Grand potential of free fermions on a two-dimensional net with coordination 2 and 6 at T = 1/2

The infinite net has sites A and B in each cell (r₁,r₂). The bonds are A–B, A–B(0,−1), B–B(1,0), B–B(0,1) and their translates, where a bare letter means cell 0. Spinless fermions hop with the one-particle matrix h, whose elements are −1 on every bond, with site energies −1 measured from the chemical potential. With Boltzmann's constant 1, bound W = −1/2 − T ln 2 − Ω, where Ω is the grand potential per site.

Bounds are rounded outwards (lower ones down, upper ones up), and the gaps between them come from the printed numbers.

Over h's eigenvalues ε, Ω = ⟨ε⟩/2 − T⟨ln 2cosh(ε/2T)⟩. So W is the mean of g(x) = (1/2) ln cosh(√x) over the spectrum of x = h². As a sum of T ln(1 + x/ν²) over Matsubara frequencies ν, g has derivatives of alternating sign. The absolute entries of h map the site weights (1, 2) to (5, 12), at most 6 times as much, so x ≤ 36.

Summing the squares in a row of hᵏ gives the diagonal of h²ᵏ.
At A, h²: 3×1² = 3; h⁴: 3×3² + 8×1² = 35; h⁶: 2×13² + 9² + 8×5² + 6×2² + 12×1² = 655; h⁸: 2×55² + 35² + 6×29² + 2×23² + 4×13² + 2×12² + 4×8² + 8×7² + 8×3² + 6×2² + 12×1² = 15099.
At B, h²: 7×1² = 7; h⁴: 7² + 4×3² + 6×2² + 10×1² = 119; h⁶: 23² + 2×19² + 2×16² + 2×13² + 4×8² + 8×5² + 10×3² + 4×2² + 10×1² = 2673; h⁸: 119² + 2×81² + 2×68² + 4×56² + 2×55² + 2×37² + 6×29² + 2×28² + 4×18² + 4×15² + 4×13² + 8×7² + 4×6² + 10×4² + 8×3² + 10×1² = 68127.

For k = 0, 1, …, the moments mₖ = ⟨xᵏ⟩ begin 1, 5, 77, 1664, 41613, 1122620, 31684904, 921401591. The means of (36 − x)xᵏ begin 31, 103, 1108, 18291, 375448, 8729416.

A Gauss, Radau or Lobatto rule replaces the spectrum by a few weighted nodes with the same moments up to order K, fixing none, one or both ends of x's range as nodes. The others are the roots of a polynomial that is orthogonal under the weight which vanishes at those ends. The rule integrates a Hermite interpolant of g, whose remainder has one sign, so rules with a node at 0 give lower bounds and the others upper bounds.
K = 1: Lobatto gives (31/36) g(0) + (5/36) g(36), so W ≥ 0.368.
   Gauss gives g(5), so W ≤ 0.778.
K = 2: Radau gives (52/77) g(0) + (25/77) g(77/5), so W ≥ 0.524.
   Radau gives (961/1013) g(103/31) + (52/1013) g(36) ≈ 0.5481 + 0.1362, so W ≤ 0.685.
K = 3: Lobatto gives 0.5951 g(0) + 0.379314 g(1108/103) + 0.02554 g(36) ≈ 0 + 0.4909 + 0.0678, so W ≥ 0.558.
   Gauss, from the roots of 52x² − 1279x + 2391, gives 0.8557 g(2.038) + 0.1443 g(22.56) ≈ 0.338 + 0.293, so W ≤ 0.631.
K = 4: Radau, from the roots of 2391x² − 79937x + 435305, gives 0.5048 g(0) + 0.41374 g(6.8485) + 0.081498 g(26.584) ≈ 0 + 0.39908 + 0.18186, so W ≥ 0.580.
   Radau, from the roots of 23739x² − 452897x + 656309, gives 0.8020 g(1.580) + 0.18342 g(17.50) + 0.014534 g(36) ≈ 0.257 + 0.320 + 0.039, so W ≤ 0.616.
K = 5: Lobatto, from the roots of 656309x² − 18404716x + 81435703, gives 0.4625 g(0) + 0.4243 g(5.506) + 0.1047 g(22.54) + 0.008465 g(36) ≈ 0 + 0.353 + 0.212 + 0.022, so W ≥ 0.587.
   Gauss, from the roots of 219727x³ − 9131837x² + 83927856x − 82113559, gives 0.72183 g(1.1085) + 0.2232 g(11.74) + 0.05501 g(28.71) ≈ 0.1713 + 0.3051 + 0.1283, so W ≤ 0.605.

Gaps are relative to the last row's midpoint, W ≈ 0.597, and some odd K are skipped.
K | W ≥ | W ≤ | gap/W
6 | 0.5923 | 0.6014 | 1.5%
7 | 0.5940 | 0.5988 | 0.80%
8 | 0.5954 | 0.5980 | 0.44%
10 | 0.59623 | 0.59695 | 0.12%
12 | 0.59643 | 0.59665 | 0.037%
14 | 0.596495 | 0.596558 | 0.011%
16 | 0.596512 | 0.596532 | 0.0034%
18 | 0.5965181 | 0.5965241 | 0.0010%
20 | 0.5965199 | 0.5965218 | 0.00032%
These rules and 20 exact moments took 0.2 s. The high-temperature series begins 5/4 − 77/24 + 832/45 − 235807/1680 ≈ −123.8, with growing terms. At K = 8, knowing only x ≤ 72 gives W ≤ 0.5984, and having no ceiling W ≤ 0.5988, which multiply the gap by 1.2 and 1.3.

Now reverse the hopping's sign on the B–B(0,1) bonds.
At A, h²: 3×1² = 3; h⁴: 3² + 10×1² = 19; h⁶: 2×7² + 5² + 6×2² + 20×1² = 167.
At B, h²: 7×1² = 7; h⁴: 7² + 6×2² + 14×1² = 87; h⁶: 2×16² + 15² + 2×13² + 2×7² + 4×4² + 10×3² + 4×2² + 18×1² = 1361.
The moments become 1, 5, 53, 764, 13053, 246800, …, first differing at m₂. With the same K for both models, it takes K = 4 to prove that this lowers Ω, by W ≥ 0.648 against the old bound, W ≤ 0.616.